A moment bootstrap for the periodic Anderson model on the triangular lattice at n = 8/5

Spin-½ electrons move on an infinite two-dimensional lattice. Each site i also has a second orbital, labelled i′. The bond vectors, in the lattice basis, are (1,0), (0,1), (1,1). Each site has six bonds.

  H = −Σ_bonds t T_ij + Σ_sites [U₂ d_i′ + ε′ n_i′ − v T_ii′],

with T_ij = Σ_σ (c†_iσ c_jσ + h.c.), n_i = n_i↑ + n_i↓ and d_i = n_i↑ n_i↓. Here t = 1, U₂ = 4, ε′ = −2 and v = 1.5. There are n = 8/5 electrons per site, and e is the ground-state energy per site. Which families of operators raise the lower bound on e most?

Bounds on e are rounded outwards (lower ones down, upper ones up). Gaps and percentages come from the rounded bounds.

For any operators O_a, the matrix ⟨O_a† O_b⟩ is positive semidefinite. The expectation values (moments) of a ground state averaged over the symmetries of H obey this. So the least energy of all symmetric moments that do, and that have the given density, is a lower bound, which a sum of squares certifies. Sites are named by position, so 10 is the site at (1,0). The equations of motion
  [c↑(11), H] = −[c↑(00) + c↑(01) + c↑(10) + c↑(12) + c↑(21) + c↑(22)] − 1.5 c↑(11′),
  [c↑(00′), H] = −1.5 c↑(00) − 2 c↑(00′) + 4 n↓(00′) c↑(00′)
suggest which O to try.

Positive density matrices on single bonds, kept throughout, give e ≥ −7.7267. At that optimum the amplitudes g = ⟨c†_i↑ c_j↑⟩ around the unprimed orbital of a site, with j = i′ included, have Σg² = 6 × 0.4566² + 0.1667² ≈ 1.279, above Pauli's limit ⟨n↑⟩(1 − ⟨n↑⟩) = 0.475 × 0.525 ≈ 0.249. Operators are taken from windows: those of radius 0 and 1, counted in bonds, around the sites 00 01 hold 2 and 10 sites. Taking as O every c_i and c†_i in the largest window gives −5.1488. That optimum has Σg² = 6 × 0.1527² + 0.2691² ≈ 0.212. The orbital is empty, spin up, spin down or doubly occupied with probabilities 0.395, 0.2535, 0.2535 and 0.098, for which Cauchy–Schwarz allows 0.2535(√0.395 + √0.098)² ≈ 0.225. Adding all on-site c†cc gives −4.9277.

Upper bounds come from trial states. Uncorrelated sites, filled at random so as to minimize just the on-site terms, have energy about −3.6185. A Hartree–Fock state in a quadrupled cell (local spins up to 0.37 per orbital, hardly any net spin) gives e ≤ −4.6686. Separate strips holding 11/15 of the bonds, in matrix-product states of bond dimension 50, give e ≤ −4.4835. A gap is the distance from a lower bound to −4.6686, relative to the energy −3.6185 + 4.6686 = 1.0501 gained over the uncorrelated sites.

Each round now tries every remaining family and keeps the best. One-site operators fill the window of radius 1, and the others that of radius 0, which has 1 bond. Here a pair i, j is a bond; ñ_i = n_i − 1; b_iσ = (2n_i,−σ − 1)c_iσ; S is the spin. Adjoints and all spin components are included, and an index may be primed. A ground state also has ⟨[H, O]⟩ = 0, which is tried for number-conserving O of low degree whose equation needs no new moments. Each entry is the rise of the rounded lower bound, in percent of the distance 0.2591 from −4.9277 to the upper bound, and 0 stands for anything under 0.05.
family | new moments at first | round 1 | round 2 | round 3
{n_i, n_i², S_i S_i′, c†_i c_i′, S_i, c†_i c_j} | 254 | 0 | 0 | 0
{c_i c_i, c_i c_j} | 70 | 0 | 0 | 0
ñ_i c_j | 194 | 0 | 0 | 0
S_i c_j | 234 | 0.5 | 0.3 | kept
c†_i c_j c_j | 194 | 0 | 0 | 0.1
S_i S_j | 0 | 0 | 0 | 0
ñ_i ñ_j | 0 | 0 | 0 | 0
{c†_i b_j, b†_i b_j} | 0 | 0 | 0 | 0
S_i b_j | 234 | 0.4 | 0.1 | 0.3
ñ_i b_j | 194 | 0 | 0 | 0
⟨[H, O]⟩ = 0 | 0 | 2.7 | kept | kept

In the ladder each row adds to those above it. The last columns are some uncertified means at one optimum. Sums and limits use their unrounded values.
added | moments | largest matrix | seconds for this solve alone | lower bound | gap | d_i′ | n_i′ | T_ii′ | T_ij | Σg² | its Cauchy–Schwarz limit
bonds only | 512 | 36 | 0.7 | −7.7267 | 291% | 0.013 | 0.651 | 0.667 | 1.826 | 1.279 | 0.249
c_i | 524 | 36 | 1 | −5.1488 | 46% | 0.023 | 0.897 | 1.077 | 0.611 | 0.212 | 0.225
on-site c†cc | 744 | 100 | 2 | −4.9277 | 25% | 0.042 | 0.889 | 0.993 | 0.609 | 0.201 | 0.229
⟨[H, O]⟩ = 0 | 744 | 100 | 2 | −4.9208 | 24% | 0.042 | 0.888 | 1.012 | 0.599 | 0.199 | 0.229
S_i c_j | 978 | 108 | 3 | −4.9201 | 24% | 0.042 | 0.888 | 1.009 | 0.600 | 0.199 | 0.229
S_i b_j | 1188 | 116 | 4 | −4.9193 | 24% | 0.042 | 0.888 | 1.008 | 0.600 | 0.198 | 0.229
A spin with six neighbours has Σ_j S_i·S_j ≥ −2. In the row 'bonds only', the unprimed orbital of a site holds a spin with probability 0.499, which allows −0.998, yet the sum is −1.875. The later rows respect this to 0.01 on that orbital.

From the bound −4.9193 after round 3, leaving out c_i costs 1.7988; on-site c†cc costs 0.1326; ⟨[H, O]⟩ = 0 costs 0.0049; S_i c_j costs 0.0012; S_i b_j costs 0.0008.

The gap 0.2507 of the best bound splits among the terms of H by the difference of their uncertified means:
term | coefficient per site | mean in the bound | in the best trial state | part of the gap
d_i′ | 4 | 0.0421 | 0.0574 | 0.061
n_i′ | −2 | 0.8881 | 0.8878 | 0.001
T_ii′ | −1.5 | 1.0078 | 0.9624 | 0.068
T_ij | −3 | 0.5999 | 0.5596 | 0.121

Result: −4.9193 ≤ e ≤ −4.6686, a gap of 24%.